Four particles with an exponential well in one dimension: the lowest level of each permutation symmetry

Four particles of equal mass move in the one-dimensional continuum at zero total momentum, with H = Σpᵢ²/2m + Σv(rᵢⱼ) over 6 pairs and v(r) = −4 exp(−r). Units are ħ = m = 1. Functions of their positions are sorted by Young diagrams, from the symmetric [4] to the antisymmetric [1,1,1,1]. Bound the bottom E of the spectrum for each diagram. Which orderings follow?

Bounds and ranges are rounded outwards (lower ends down, upper ends up). Gaps come from the printed numbers.

Pairs. At zero total momentum H is the sum over pairs of ap² + v with a = 2/4 (Hall–Post), so an even pair is above that operator's lowest even level, and an odd pair above its lowest odd one (0 if there is none). These are at least −2.320 and −0.729. On average, even pairs outnumber odd ones by the diagram's content, Σ(column − row).
Stars. H is also half the sum, over each choice of a central particle, of the others moving independently around it in ap² + v with a = 1/3 (Lévy-Leblond). They must fill its levels as if each column of the diagram were one kind of fermion. Let Fₙ be the sum of the lowest n, and F′ₙ the same for particles that must vanish at the centre, which see each odd level twice. A column of length n then contributes [(4 − n)Fₙ + nF′ₙ₋₁]/2. The lowest states are at or above −2.495, −0.993, −0.392 and −0.074.
diagram | content | even, odd pairs | pairs: E ≥ | star sum | stars: E ≥
[4] | 6 | 6, 0 | −13.92 | 6 F₁ | −14.97
[3,1] | 2 | 4, 2 | −10.74 | F₂ + F′₁ + 3 F₁ | −11.97
[2,2] | 0 | 3, 3 | −9.15 | 2 F₂ + 2 F′₁ | −8.97
[2,1,1] | −2 | 2, 4 | −7.56 | 0.5 F₃ + 1.5 F′₂ + 1.5 F₁ | −8.67
[1,1,1,1] | −6 | 0, 6 | −4.38 | 2 F′₃ | −4.12
Stars beat pairs for [2,2] and [1,1,1,1].

Upper bounds come from one determinant for each column, a product that has exactly that symmetry because the columns fill nested sets of oscillator orbitals, the lowest being exp(−r²/2s). With Q quanta, their internal kinetic energy is (Q + 1.5)/2s, and their potential energy is a sum of Talmi integrals Iₖ, the means of v in the densities r²ᵏ exp(−r²/2s). As v is concave in r², any tangent α + λr² lies above it, and that solvable problem bounds E from the same side (envelope theory). The gap to the best lower bound is relative to the size of the lower bound.
diagram | Q | ⟨V⟩ | s | E ≤ | envelope: E ≤ | gap
[4] | 0 | 6I₀ | 0.273 | −13.79 | −11.60 | 0.93%
[3,1] | 1 | 4I₀ + 2I₁ | 0.379 | −10.35 | −7.66 | 3.6%
[2,2] | 2 | (11/4)I₀ + (5/2)I₁ + (3/4)I₂ | 0.492 | −7.61 | −4.75 | 15%
[2,1,1] | 3 | (15/8)I₀ + (33/8)I₁ − (15/8)I₂ + (15/8)I₃ | 0.634 | −5.66 | −2.55 | 25%
[1,1,1,1] | 6 | (475/64)I₁ − (159/16)I₂ + (465/32)I₃ − (175/16)I₄ + (315/64)I₅ | 1.33 | −1.48 | – | 64%

What follows. The bounds order 10 of the 10 pairs of diagrams, through chains of these steps: [4] is below [3,1]; [3,1] is below [2,2]; [2,2] is below [2,1,1]; [2,1,1] is below [1,1,1,1]. The step from [4] to [3,1] costs between 3.05 and 3.57.